Seven quantum particles joined as a network of 12 bonds: bounds from springs

Seven distinguishable particles of mass 1 move in the one-dimensional continuum at zero total momentum. They are bonded along 14, 16, 25, 26, 27, 35, 36, 37, 45, 47, 57, 67, and H = Σpᵢ²/2mᵢ + Σ_bonds v(r), with ħ = 1. Bound the ground-state energy E for v = √r and v = r.

Bounds are rounded outwards (lower ones down, upper ones up), and the constants in their formulas in the safe direction. Percentages come from the printed numbers.

If the kinetic energy is at least Σap², with each p conjugate to its bond, then E is at least the sum of the lowest levels e(a) of ap² + v. The naive split divides each particle's 1/2m equally among its bonds. Any springs kr²/2 on the bonds give a split that wastes nothing: if their ground state has ⟨r²⟩ = (1/2)D on a bond, then a = kD²/2 and p = Σₗ⟨rₗ·r⟩pₗ/⟨r²⟩ (optimized Hall–Post). In the tables D, a and e are rounded down in turn, and sums count each bond of a row. For k = 1 the normal modes' z = ω² solve (z − 3)(z⁵ − 21z⁴ + 169z³ − 645z² + 1153z − 763) = 0, and are 1.66, 2.79, 3, 4.67, 5.70, 6.18, so Σω = ΣD ≈ 11.73.
bonds | naive a | D | a
14 | 1/4 + 1/6 = 5/12 | 1.12865 | 0.63692
16 | 1/4 + 1/8 = 3/8 | 1.10551 | 0.61107
25, 35 | 1/6 + 1/8 = 7/24 | 0.97901 | 0.47923
26, 36 | 1/6 + 1/8 = 7/24 | 0.98399 | 0.48411
27, 37 | 1/6 + 1/10 = 4/15 | 0.93028 | 0.43271
45 | 1/6 + 1/8 = 7/24 | 0.99589 | 0.49589
47 | 1/6 + 1/10 = 4/15 | 0.96266 | 0.46335
57 | 1/8 + 1/10 = 9/40 | 0.86301 | 0.37239
67 | 1/8 + 1/10 = 9/40 | 0.88349 | 0.39027

For v = √r, scaling gives e(a) ≥ 1.05961 a^(1/5). The best springs obey k ∝ 1/D^(3/4), solved by iteration (0.07 s) and rounded.
bond | naive e | e at k = 1 | tuned k | D | a | e
14 | 0.889 | 0.96819 | 0.77 | 1.26550 | 0.61657 | 0.96192
16 | 0.870 | 0.96020 | 0.78 | 1.23315 | 0.59305 | 0.95447
25 (×2) | 0.828 | 0.91464 | 0.9 | 1.02490 | 0.47268 | 0.91213
26 (×2) | 0.828 | 0.91650 | 0.89 | 1.03621 | 0.47781 | 0.91410
27 (×2) | 0.813 | 0.89615 | 0.94 | 0.96451 | 0.43723 | 0.89802
45 | 0.828 | 0.92092 | 0.88 | 1.05796 | 0.49248 | 0.91965
47 | 0.813 | 0.90850 | 0.9 | 1.01833 | 0.46664 | 0.90979
57 | 0.786 | 0.86965 | 1 | 0.88772 | 0.39402 | 0.87952
67 | 0.786 | 0.87784 | 0.98 | 0.91662 | 0.41169 | 0.88727
Summing over bonds gives E ≥ 9.910 (naive), 10.95988 (k = 1) and 10.96112 (tuned k). Parabolas α + 0.873 kr²/2 that touch v lie above it, so envelope theory gives Σα + (1/2)Σω ≤ 7.759 + 5.537 × √0.873, and E ≤ 12.933. A Gaussian with variances sD has ⟨H⟩ ≤ 1.3841/s + 9.9439 s^(1/4), so E ≤ 11.057 at s = 0.626. Write it as exp(−ρ²/4s). Any function of this hyperradius ρ sees at most −0.92274∇² + 6.5602 √ρ in 6 dimensions, the operator that reproduces those terms, so E ≤ 11.029.
Thus 10.96112 ≤ E ≤ 11.029. Relative to the best upper bound, the three splits fall short by 10%, 0.63% and 0.62%, and the envelope misses by 17%. Tuning the springs closes 2% of the gap left at k = 1.

For v = r, scaling gives e(a) ≥ 1.01879 a^(1/3). The best springs obey k ∝ 1/√D, solved by iteration (0.08 s) and rounded.
bond | naive e | e at k = 1 | tuned k | D | a | e
14 | 0.7609 | 0.87655 | 0.85 | 1.21157 | 0.62385 | 0.87051
16 | 0.7346 | 0.86453 | 0.86 | 1.18183 | 0.60059 | 0.85956
25 (×2) | 0.6756 | 0.79725 | 0.93 | 1.00960 | 0.47397 | 0.79433
26 (×2) | 0.6756 | 0.79995 | 0.93 | 1.01669 | 0.48065 | 0.79804
27 (×2) | 0.6557 | 0.77057 | 0.96 | 0.95238 | 0.43537 | 0.77215
45 | 0.6756 | 0.80639 | 0.92 | 1.03518 | 0.49293 | 0.80478
47 | 0.6557 | 0.78835 | 0.94 | 0.99643 | 0.46665 | 0.79022
57 | 0.6196 | 0.73296 | 1 | 0.87922 | 0.38651 | 0.74211
67 | 0.6196 | 0.74451 | 0.99 | 0.90366 | 0.40421 | 0.75327
Summing over bonds gives E ≥ 8.0798 (naive), 9.54883 (k = 1) and 9.54949 (tuned k). Parabolas α + 1.73 kr²/2 that touch v lie above it, so envelope theory gives Σα + (1/2)Σω ≤ 3.7239 + 5.6533 × √1.73, and E ≤ 11.1597. A Gaussian with variances sD has ⟨H⟩ ≤ 1.4134/s + 9.6303 √s, so E ≤ 9.6003 at s = 0.442. Functions of its hyperradius see at most −0.94227∇² + 4.0981 ρ in 6 dimensions, so E ≤ 9.5843.
Thus 9.54949 ≤ E ≤ 9.5843. Relative to the best upper bound, the three splits fall short by 16%, 0.37% and 0.36%, and the envelope misses by 16%. Tuning the springs closes 2% of the gap left at k = 1.